Stability against breakup of charges (+3, −1, −3, +1) of masses (1.5, 1.5, 1.5, 1) in a plane

Four point charges move in a continuous plane, with H = Σ pᵢ²/2mᵢ + Σᵢ<ⱼ qᵢqⱼ/rᵢⱼ and ħ = 1. Particles 1 to 4 have charges +3, −1, −3, +1 and masses 1.5, 1.5, 1.5, 1. E is the bottom of the spectrum, at zero total momentum. Labels such as 12 name groups of particles. Is there a bound state, and by how much?

All bounds are rounded outwards (lower ones down, upper ones up). Percentages come from the printed numbers and, except the first trial function's, are rounded down.

By the HVZ theorem the continuum starts at the lowest breakup into two fragments. A trial energy proves binding only against lower bounds on those. A fragment with no attraction counts as 0, and a pair with attraction −g/r and ν = 1/mᵢ + 1/mⱼ has −2g²/ν. Triples are bounded below by a verified local energy (Barta) or by their pairs. Upper bounds come from Gaussians or from their own breakups. Rounded outwards:
12: g = 3, ν = 4/3, energy −13.5
13: g = 9, ν = 4/3, energy −121.5
24: g = 1, ν = 5/3, energy −1.2
34: g = 3, ν = 5/3, energy −10.8
123: [−121.83296, −121.50000], not shown to be below its pair 13
124: [−13.52288, −13.50000], not shown to be below its pair 12
134: [−121.73952, −121.50000], not shown to be below its pair 13
234: [−10.81544, −10.80000], not shown to be below its pair 34

The breakups are:
fragments | their charges | energy
13 + 24 | 0, 0 | −122.7
134 + 2 | +1, −1 | [−121.73952, −121.50000]
123 + 4 | −1, +1 | [−121.83296, −121.50000]
12 + 34 | +2, −2 | −24.3
124 + 3 | +3, −3 | [−13.52288, −13.50000]
234 + 1 | −3, +3 | [−10.81544, −10.80000]
14 + 23 | +4, −4 | 0
The lowest is 13 + 24.

A first trial function is exp(−Σ aᵢⱼrᵢⱼ²), with a₁₂ = 0.054, a₁₃ = 72, a₂₄ = 0.55, a₃₄ = 0.034 and the rest zero. Its kinetic energy is Σaν ≈ (0.054 × 4/3 + 72 × 4/3 + 0.55 × 5/3 + 0.034 × 5/3) ≈ 97.0. Each ⟨1/r⟩ is √(2π/Ω), where Ω is the pair's resistance in a network of conductances aᵢⱼ: Ω₁₂ = 11.63, Ω₁₃ = 0.01389, Ω₁₄ = 12.03, Ω₂₃ = 11.63, Ω₂₄ = 1.752, Ω₃₄ = 12.03. The potential energy is −3 × 0.7350 − 9 × 21.27 + 3 × 0.7227 + 3 × 0.7350 − 1.894 − 3 × 0.7227 ≈ −193.3. The total, about −96.3, is 22% short of −122.70000.

Sums of such Gaussians, with every aᵢⱼ locally optimized as a random search adds terms, under a growing cap on their widths, give in ball arithmetic the upper bounds U. Margins are relative, and rounded down.
Gaussians | U | margin below −122.70000 | seconds
1 | −96.365 | −21.5% | 0.04
3 | −120.807 | −1.55% | 0.1
8 | −122.509 | −0.156% | 0.4
20 | −122.68672 | −0.0109% | 0.9
60 | −122.69964 | −2.94×10⁻⁴% | 1.8
200 | −122.70039 | 3.17×10⁻⁴% | 5.9

U first passes −122.70000 with 200 Gaussians. The system is bound, by at least 3.90×10⁻⁴. A separate splitting of H into triples gives E ≥ −123.50, so the binding energy is at most 0.800.

In the last trial state (⟨1/r⟩ is rounded so as to raise the energy, and ⟨r⟩ is uncertified):
pairs | qᵢqⱼ | ⟨1/r⟩ | ⟨r⟩ | ⟨r⟩ of the pair alone
12 | −3 | 0.15197 | 18.5 | 0.222
13 | −9 | 26.999 | 0.0741 | 0.0741
14 | +3 | 0.14821 | 18.5 | –
23 | +3 | 0.15038 | 18.5 | –
24 | −1 | 2.4004 | 0.833 | 0.833
34 | −3 | 0.14937 | 18.5 | 0.278